Free energy of the Blume–Capel model on a two-dimensional net with coordination 3

The infinite net has sites A and B in each cell (x,y). The bonds are A–A(0,1), A–B, B–B(1,0) and their translates, where a bare letter means cell 0. Each site has a spin σ = +1, 0 or −1. The Boltzmann weight has a factor (5/3)^(σᵢσⱼ) for each bond and 2^(σᵢ²) for each site. Z sums these weights on a box of N sites with free boundaries. Bound p = lim (ln Z)/N, which is −βf per site.

Bounds are rounded outwards (lower ones down, upper ones up). Gaps and percentages come from the printed numbers.

Give the states +, 0, − independent probabilities (16/21, 1/7, 2/21) on every site. By Gibbs–Bogoliubov, p is at least any state's entropy plus its mean log weight, here 0.7091 + (2/3) ln(5/3) + (6/7) ln 2, so p ≥ 1.6437.

Order the sites by y, then x, then letter, and write the weight as a product of one factor W per site, which depends on that site and on a few earlier ones, its shield. Summing over the last site turns its W into a number R(shield), and so on backwards, so each site multiplies Z by between min R and max R. Moving a positive factor from some sites in one W to their translates in another leaves p unchanged, and can make R more even. Each site is numbered 0, and its shield 1, 2, … is the first k of its list, but always includes those before the semicolon, with which it interacts.
A: A(0,−1); B(−1,0), A(1,−1), A(−1,0), A(2,−1), A(−2,0), A(3,−1), A(−3,0)
B: A, B(−1,0); A(1,−1), A(2,−1), A(3,−1), A(4,−1), A(5,−1), A(−1,0)
Shield states are listed up to reversing all spins.

With nothing moved, only the sites that interact with site 0 matter.
A: W = (5/3)^(σ₀σ₁) · 2^(σ₀²), so R(+) = 10/3 + 1 + 6/5 = 83/15, R(0) = 2×2 + 1 = 5.
B: W = (5/3)^(σ₀σ₁ + σ₀σ₂) · 2^(σ₀²), so R(++) = 50/9 + 1 + 18/25 = 1637/225, R(+0) = R(0+) = 10/3 + 1 + 6/5 = 83/15, R(+−) = R(00) = 2×2 + 1 = 5.
Hence 5 × 5 ≤ e^(2p) ≤ 83/15 × 1637/225, and 1.609 ≤ p ≤ 1.848.

At k = 1, move factors from 1 of A to 0 of A.
A: W = (5/3)^(σ₀σ₁) · 2^(σ₀²) · (8/7)^(σ₀² − σ₁²), so R(+) = 10/3 + 7/8 + 6/5 = 649/120, R(0) = 2×16/7 + 1 = 39/7.
B: W = (5/3)^(σ₀σ₁ + σ₀σ₂) · 2^(σ₀²), so R(++) = 50/9 + 1 + 18/25 = 1637/225, R(+0) = R(0+) = 10/3 + 1 + 6/5 = 83/15, R(+−) = R(00) = 2×2 + 1 = 5.
Hence 649/120 × 5 ≤ e^(2p) ≤ 39/7 × 1637/225, and 1.648 ≤ p ≤ 1.852.

At k = 2, move factors from 1 of A to 0 of A; 1 of B to 0 of A; 2 of B to 0 of B and 1,2 of B to 0,2 of A.
A: W = (5/3)^(σ₀σ₁) · 2^(σ₀²) · (21/20)^(σ₀² − σ₁²) · (11/10)^(σ₀²) · (6/5)^(σ₀σ₂), so R(++) = 4.400 + 0.952 + 1.100 = 6.452, R(+0) = 3.667 + 0.952 + 1.320 = 5.939, R(+−) = 3.056 + 0.952 + 1.584 = 5.592, R(0+) = 2.772 + 1 + 1.925 = 5.697, R(00) = 2×2.310 + 1 = 5.620.
B: W = (5/3)^(σ₀σ₁ + σ₀σ₂) · 2^(σ₀²) · (10/11)^(−σ₀² + σ₁² + σ₂²) · (5/6)^(σ₁σ₂), so R(++) = 4.209 + 0.689 + 0.545 = 5.443, R(+0) = R(0+) = 3.333 + 0.909 + 1.200 = 5.442, R(+−) = 2×2.1818 + 0.9917 ≈ 5.355, R(00) = 2×2.200 + 1 = 5.400.
Hence, rounding outwards, 5.591 × 5.355 ≤ e^(2p) ≤ 6.453 × 5.443, and 1.699 ≤ p ≤ 1.780.

At k = 3, move factors from 1 of A to 0 of A; 1 of B to 0 of A; 2 of B to 0 of B; 1,2 of A to 3,0 of B; 1,2 of B to 0,2 of A and 1,3 of B to 0,3 of A.
A: W = (5/3)^(σ₀σ₁) · 2^(σ₀²) · (11/10)^(σ₀² − σ₁²) · (23/21)^(σ₀²) · (13/14)^(σ₁σ₂) · (6/5)^(σ₀σ₂) · (44/43)^(σ₀σ₃), so R(+++) = 4.163 + 0.844 + 0.994 = 6.001, R(++0) = 5.929, R(++−) = 5.860, R(+0+) = 5.929, R(+00) = 5.874, R(+0−) = 5.822, R(+−+) = 5.991, R(+−0) = 5.954, R(+−−) = 5.919, R(0++) = 5.921, R(0+0) = 5.899, R(0+−) = 5.880, R(00+) = 5.820, R(000) = 2×2.4095 + 1 = 5.819.
B: W = (5/3)^(σ₀σ₁ + σ₀σ₂) · 2^(σ₀²) · (21/23)^(σ₁²) · (14/13)^(σ₀² + σ₀σ₃ − σ₂²) · (5/6)^(σ₁σ₂) · (43/44)^(σ₁σ₃), so R(+++) = 4.449 + 0.690 + 0.497 = 5.636, R(++0) = 5.481, R(++−) = 5.343, R(+0+) = 5.413, R(+00) = 5.371, R(+0−) = 5.349, R(+−+) = 2.306 + 0.994 + 1.989 = 5.289, R(+−0) = 5.400, R(+−−) = 5.538, R(0++) = 5.633, R(0+0) = 5.462, R(0+−) = 5.316, R(00+) = 5.320, R(000) = 5.308.
Hence, rounding outwards, 5.819 × 5.289 ≤ e^(2p) ≤ 6.001 × 5.637, and 1.713 ≤ p ≤ 1.761.

Next, arbitrary moved factors are optimized for each side separately, the lower one by a local search. The upper bound is then the Markov entropy decomposition, which replaces the entropy per site by that of a site given its shield. Gaps are relative to Δ = p − 1.5607, the gain over uniformly random states, which is 0.177 at the midpoint of the best bounds.
k | shield states | p ≥ | p ≤ | gap/Δ | time
1 | 7 | 1.687 | 1.812 | 71% | 0.2 s
2 | 10 | 1.711 | 1.769 | 33% | 0.2 s
3 | 28 | 1.725 | 1.752 | 15% | 0.2 s
4 | 82 | 1.731 | 1.744 | 7.3% | 0.3 s
5 | 244 | 1.7346 | 1.7406 | 3.4% | 0.6 s
6 | 730 | 1.7351 | 1.7398 | 2.7% | 2 s
7 | 2,188 | 1.7362 | 1.7388 | 1.5% | 12 s
8 | 6,562 | 1.7364 | 1.7384 | 1.1% | 37 s

Adding A(1,−1) for A and A(1,−1) for B at k = 3 divides the gap by 2.1, while adding A(−2,0) for A and A(4,−1) for B at k = 6 removes 22% of it. The Bethe approximation, 1.7370, is not excluded by the bounds. At k = 5, the upper bound is 1.848 with nothing moved, 1.8111 with one-site factors, 1.7415 with pairs and 1.7406 with triples, as with all factors.

The local distribution that attains the k = 8 upper bound has, uncertified, ⟨σᵢσⱼ⟩ = 0.351 and ⟨σᵢ²⟩ = 0.848, against 0.444 and 0.857 in the product state. With the weight 2^(σᵢ²) changed to w^(σᵢ²), the bounds on p are these.
w | product state ≥ | k = 5 ≥ | k = 5 ≤
5/4 | 1.260 | 1.3551 | 1.3586
3/2 | 1.403 | 1.4980 | 1.5024
5/3 | 1.489 | 1.5832 | 1.5881
2 | 1.643 | 1.7346 | 1.7406
5/2 | 1.839 | 1.9262 | 1.9333
3 | 2.004 | 2.0870 | 2.0950
5 | 2.480 | 2.553 | 2.565